Seven neutrons in the 0h11/2 shell with a quadrupole force: bounds on the ground state

Seven neutrons occupy one j = 11/2 orbit, a finite basis of 12 states. In MeV,
H = −n₀ − 0.76 n₂ − 0.27 n₄ + 0.26 n₆ + 0.51 n₈ + 0.05 n₁₀,
where n_J counts the pairs of angular momentum J = 0, 2, …, 10. The pair energies are those of a pure quadrupole–quadrupole attraction, rounded. Bound E, the lowest of the 49 levels with any total spin I.

Bounds are rounded outwards (lower ones down, upper ones up), and the certificate's collected terms down. Gaps and percentages come from the printed numbers.

⟨H⟩ depends only on the mean n_J ≥ 0, so minimizing it under any conditions that every state obeys bounds E from below. There are 7·6/2 = 21 pairs, so E ≥ 21·(−1) = −21. That minimum has n₀ = 21.

The square of the rank-k multipole operator (k = 1, …, 11) can't be negative. Recoupled into pairs, it is G_k = 7 + 2 Σ R_k(J) n_J ≥ 0, with R_k(J) = −12{11/2 11/2 J; 11/2 11/2 k} (a 6j symbol). The five holes form pairs too. In a channel of w = 2J + 1 states, reordering the operators counts h_J = n_J + w(1 − 2·7/12) ≥ 0 of them, so n₀ ≥ 1/6, n₂ ≥ 5/6, n₄ ≥ 3/2, n₆ ≥ 13/6, n₈ ≥ 17/6 and n₁₀ ≥ 7/2. With v particles unpaired (the seniority), the quasi-spin Casimir gives n₀ = (7 − v)(7 − v)/24. The levels divide into 1 with v = 1, 14 with v = 3 and 34 with v = 5, so n₀ ≤ 3/2.

Of these 18 inequalities the minimum violates twelve. Each step imposes the violated one that raises the bound most. Only the closest runners-up are named, and bounds come from the unrounded minima.
1. G₁₁ = 7 − (58786 n₀ + 35530 n₂ + 10659 n₄ + 1463 n₆ + 77 n₈ + n₁₀)/29393 is −35 there. Imposing G₁₁ ≥ 0 gives E ≥ −5.13, at n₄ ≈ 19.30 and n₁₀ ≈ 1.70. In its place, G₁ (which was −35) would give −9.06, G₃ (which was −35) would give −10.65 and n₀ ≤ 3/2 would give −16.32.
2. G₄ = 7 + (6006 n₀ + 1614 n₂ − 2593 n₄ − 525 n₆ + 2373 n₈ − 2871 n₁₀)/3003 is −11.3 there. Imposing G₄ ≥ 0 gives E ≥ −2.47, at n₂ ≈ 5.79, n₈ ≈ 2.54 and n₁₀ ≈ 12.67. In its place, n₈ ≥ 17/6 would give −3.70, G₁₀ (which was −11) would give −4.18 and G₁ (which was −19) would give −4.24.
3. G₃ = 7 − (6006 n₀ + 3198 n₂ − 1058 n₄ − 2730 n₆ + 294 n₈ + 2574 n₁₀)/3003 is −10.3 there. Imposing G₃ ≥ 0 gives E ≥ −2.35, at n₂ ≈ 3.62, n₄ ≈ 7.20, n₈ ≈ 4.01 and n₁₀ ≈ 6.17. In its place, n₆ ≥ 13/6 would give −2.36.
4. G₁ = 7 − (286 n₀ + 262 n₂ + 206 n₄ + 118 n₆ − 2 n₈ − 154 n₁₀)/143 is −3.3 there. Imposing G₁ ≥ 0 gives E ≥ −2.14, at n₂ ≈ 5.20, n₄ ≈ 1.14, n₆ ≈ 5.92, n₈ ≈ 0.328 and n₁₀ ≈ 8.41. In its place, n₆ ≥ 13/6 would give −2.27.
5. Imposing n₈ ≥ 17/6 gives E ≥ −1.60, at n₀ ≈ 2.07, n₄ ≈ 6.70, n₆ ≈ 1.76, n₈ = 17/6 and n₁₀ ≈ 7.63. In its place, G₅ (which was −1.5) would give −1.99.
6. Imposing n₆ ≥ 13/6 gives E ≥ −1.58, at n₀ ≈ 1.07, n₂ ≈ 1.86, n₄ ≈ 5.48, n₆ = 13/6, n₈ = 17/6 and n₁₀ ≈ 7.60. In its place, G₇ (which was −3.1) would give −1.58.
Now all 18 hold, and G₁₁ is no longer tight. For a certificate, subtract the conditions with rounded multipliers, collect terms, and give all 21 pairs the lowest coefficient:
H ≥ H − 0.1033 G₄ − 0.3635 G₃ − 0.3055 G₁ − 0.3283 h₈ − 0.06843 h₆
≥ −4.3277 + 0.1314 n₀ + 0.1313 n₂ + 0.1312 n₄ + 0.1312 n₆ + 0.1313 n₈ + 0.1313 n₁₀
≥ −4.3277 + 21·0.1312 ≥ −1.58.
Leaving out one group at a time, the linear program falls to −6.63 without the odd-rank G_k, to −1.99 without the hole pairs and to −1.63 without the even-rank G_k, and can spare seniority.

Trial states in this sector bound E from above. The one of seniority 1, with n_J ≈ 1.50, 1.50, 2.70, 3.90, 5.10, 6.30, gives E ≤ 0.57. The best vector in 49 determinants (10 ms), with n_J ≈ 0.22, 3.16, 3.11, 3.88, 3.87, 6.76, gives E ≤ −0.13. The best vector's excess of 1.45 MeV over −1.58 comes from the certificate's terms (multiplier times value in the unrounded state), led by 0.3635·1.65 for G₃ (41%), 0.3283·1.04 for h₈ (24%), 0.1033·2.36 for G₄ (17%), 0.3055·0.441 for G₁ (9%) and 0.06843·1.71 for h₆ (8%). The other 1% is rounding and smaller terms.

For O of the form a†a†a† (T1) or a†a†a (T2), the three-body terms of O†O + OO† ≥ 0 cancel, which leaves 28 matrix conditions on the n_J, of size ≤ 6. Step 6 violates 15, above all T2 at rank 5/2. That one implies 33 n₀ + 5 n₂ + 4 n₄ + 60 n₆ + 126 n₈ − 103 n₁₀ ≥ 0, where step 6 has −229, and this cut alone gives −0.92. With all 28, a minimum (uncertified) has n_J ≈ 1.50, 1.50, 4.01, 3.45, 3.75, 6.79.
conditions | E ≥ | gap | time
sum rules | −21.00 | 1044% | <1 ms
linear program | −1.58 | 73% | 2 ms
+ T1 | −0.88 | 38% | 20 ms
+ T2 | −0.58 | 23% | 50 ms
Gaps to the upper bound are shares of the 2.00 MeV of binding below 1.87, the mean energy of all states. So −0.58 ≤ E ≤ −0.13 MeV, with the lower bound from the T2 row, whose own certificate isn't printed.

At fixed I, Σ J(J + 1) n_J is fixed too, and each spin gets its own two lower bounds and upper bound. Here are eight of them.
I | levels | linear program | + T1, T2 | E ≤
1/2 | 1 | −1.54 | −0.37 | 1.39
3/2 | 2 | −1.53 | −0.50 | 0.80
5/2 | 3 | −1.48 | −0.47 | 0.48
7/2 | 4 | −1.42 | −0.41 | −0.13
9/2 | 4 | −1.34 | −0.34 | −0.06
11/2 | 5 | −1.26 | −0.24 | 0.14
13/2 | 4 | −1.12 | −0.11 | 0.40
15/2 | 5 | −0.98 | 0.04 | 0.43
The ground state lies at or below −0.13. Run on all 17 possible spins, listed or not, the linear program leaves I ≤ 23/2 for it, the least bound among the rest being −0.01 at I = 25/2. Adding T1 and T2 leaves I ≤ 11/2, the least bound among the rest being −0.11 at I = 13/2. The least of all the spins' bounds, at I = 3/2, sharpens the result to E ≥ −0.50 MeV.